Cutting a seven-site cluster with 10 bonds into fragments: lower bounds in the Hubbard model

The seven sites have one orbital each, and the 10 bonds are 1–2–…–7, 1–4, 1–6, 2–4 and 2–5. The Hamiltonian is H = −t Σ hᵢⱼ + U Σ nᵢ↑nᵢ↓, where hᵢⱼ = Σσ (c†ᵢσ cⱼσ + h.c.) hops along a bond. Here t = 1 and U = 4, so energies are in units of t.

We bound E₀, the lowest energy of this finite lattice model with seven electrons, using interacting pieces of at most six sites.

Bounds are rounded outwards (lower ones down, upper ones up), unless marked “about”. Gaps and percentages come from the printed numbers.

From above, the best determinant found gives −3.716 and a Lanczos vector of spin 1/2 over 1225 determinants gives E₀ ≤ −4.163, with a hopping energy of −6.51. For a lower bound, put xᵢ = nᵢ − 1 and qᵢ = xᵢ²/2. Since Σxᵢ = 0, the on-site terms equal 4Σqᵢ, and any multiple μΣxᵢ can be subtracted. If H is cut into pieces, E₀ is at least the sum of their lowest eigenvalues, each taken over all electron numbers N and spins S (Anderson's bound).

Start with the triangles and squares with linking pieces. A linking piece is a bond that those rings miss, with its neighbours if that makes at most six. Each term is shared equally among those of the six pieces that contain it. Here μ = 0.6. Like pieces share a row.

piece | how many | N, S | energy ≥
−0.5(h₁₂ + h₁₄) − (1/3)h₂₄ + q₁ + q₂ + q₄ − 0.15(x₁ + x₂ + x₄) | 2 | 3, 1/2 | −0.930
−0.5(h₁₂ + h₂₅) − (1/3)(h₁₆ + h₅₆) + q₁ + q₂ + q₅ + (4/3)q₆ − 0.15(x₁ + x₂ + x₅) − 0.2x₆ | 2 | 4, 0 | −1.124
−(1/3)(h₁₆ + h₅₆) − h₆₇ + q₁ + q₅ + (4/3)q₆ + 4q₇ − 0.15(x₁ + x₅) − 0.2x₆ − 0.6x₇ | 1 | 4, 1 | −1.231
−(h₂₃ + h₃₄) − (1/3)h₂₄ + q₂ + q₄ + 4q₃ − 0.15(x₂ + x₄) − 0.6x₃ | 1 | 3, 1/2 | −1.723

So E₀ ≥ −2×0.930 − 2×1.124 − 1.231 − 1.723 = −7.062. The pieces' ground states disagree: ⟨h₁₂⟩ is 1.13 in {1, 2, 5, 6} but 1.29 in {1, 2, 4} (the symmetry-averaged trial state has 0.61), and ⟨q₁⟩ is 0.024 in {1, 5, 6, 7} but 0.178 in {1, 2, 4} (the trial state has 0.081). Moving a little of a term to the piece where it contributes the higher energy raises the sum.

The next table tunes the shares, then adds a free-electron piece that spans the whole graph (its minimum is −Σ|one-electron levels|), and then lets overlapping pieces trade terms Sᵢ·Sⱼ, xᵢxⱼ and longer hops that cancel in the sum. Each entry has its own tuned μ. A piece that lies inside a larger one is dropped.

pieces | how many | sites in each | equal | tuned | free piece | trades | gap/hopping energy | seconds
bonds | 10 | 2 | −14.287 | −14.190 | −7.260 | −7.260 | 48% | 0.5
stars (a site and its neighbours) | 4 | 4–5 | −5.926 | −4.906 | −4.886 | −4.810 | 9.9% | 1.4
connected triples | 16 | 3 | −8.673 | −7.658 | −6.139 | −6.081 | 29% | 1.4
triangles and squares with linking pieces | 6 | 3–4 | −7.052 | −6.428 | −5.820 | −5.668 | 23% | 0.8
connected sets of four | 18 | 4 | −7.606 | −5.550 | −5.426 | −5.245 | 17% | 3.2
fused triangles and squares (joined in pairs where they share a bond) with linking pieces | 4 | 4–5 | −5.367 | −4.974 | −4.974 | −4.944 | 12% | 1.3
bonds with all their neighbours | 2 | 6 | −4.848 | −4.318 | −4.318 | −4.274 | 1.7% | 10

For the bonds with all their neighbours, the three steps remove 77%, 0% and 6% of the equal shares' gap. Without the free piece, the tuned bonds do worse than simply dropping U, which gives about −8.94.

Here is a whole certificate on the bonds with all their neighbours, with the shares from the column “trades” rounded. Here μ = 0.04. One piece is left with no terms. A piece's slack is its mean in the trial state less its bound.

piece | copies | N, S | energy ≥ | slack
−0.84(h₁₂ + h₁₄ + h₂₅ + h₄₅) + 0.04h₁₅ − 0.45(h₁₆ + h₅₆) − (h₂₃ + h₃₄) − 0.93h₂₄ − 0.02(h₂₆ + h₄₆) + 2.92(q₁ + q₅) + 3.98(q₂ + q₄) + 4q₃ + 0.07q₆ − 0.08(x₁ + x₅) + 0.04(x₂ + x₄) − 0.04x₃ + 0.1(x₁x₂ + x₁x₄ + x₂x₅ + x₄x₅) + 0.26x₁x₅ − 0.48(x₁x₆ + x₅x₆) − 0.01x₂x₄ − 0.13(x₂x₆ + x₄x₆) + 0.01(S₁·S₂ + S₁·S₄ + S₂·S₅ + S₄·S₅) − 0.25S₁·S₅ − 0.28(S₁·S₆ + S₅·S₆) − 0.02S₂·S₄ + 0.04(S₂·S₆ + S₄·S₆) | 1 | 7, 1/2 | −2.733 | 0.041
−0.16(h₁₂ + h₁₄ + h₂₅ + h₄₅) − 0.04h₁₅ − 0.55(h₁₆ + h₅₆) − 0.07h₂₄ + 0.02(h₂₆ + h₄₆) − h₆₇ + 1.08(q₁ + q₅) + 0.02(q₂ + q₄) + 3.93q₆ + 4q₇ + 0.04(x₁ + x₅) − 0.08(x₂ + x₄) − 0.04(x₆ + x₇) − 0.1(x₁x₂ + x₁x₄ + x₂x₅ + x₄x₅) − 0.26x₁x₅ + 0.48(x₁x₆ + x₅x₆) + 0.01x₂x₄ + 0.13(x₂x₆ + x₄x₆) − 0.01(S₁·S₂ + S₁·S₄ + S₂·S₅ + S₄·S₅) + 0.25S₁·S₅ + 0.28(S₁·S₆ + S₅·S₆) + 0.02S₂·S₄ − 0.04(S₂·S₆ + S₄·S₆) | 1 | 8, 1 | −1.558 | 0.086

So E₀ ≥ −2.733 − 1.558 = −4.291. The slacks add up to 0.127, which is this certificate's gap up to rounding, and 68% of that lies in the piece on {1, 2, 4, 5, 6, 7}. The best entry in the table of all the cuts gives −4.274 ≤ E₀ ≤ −4.163.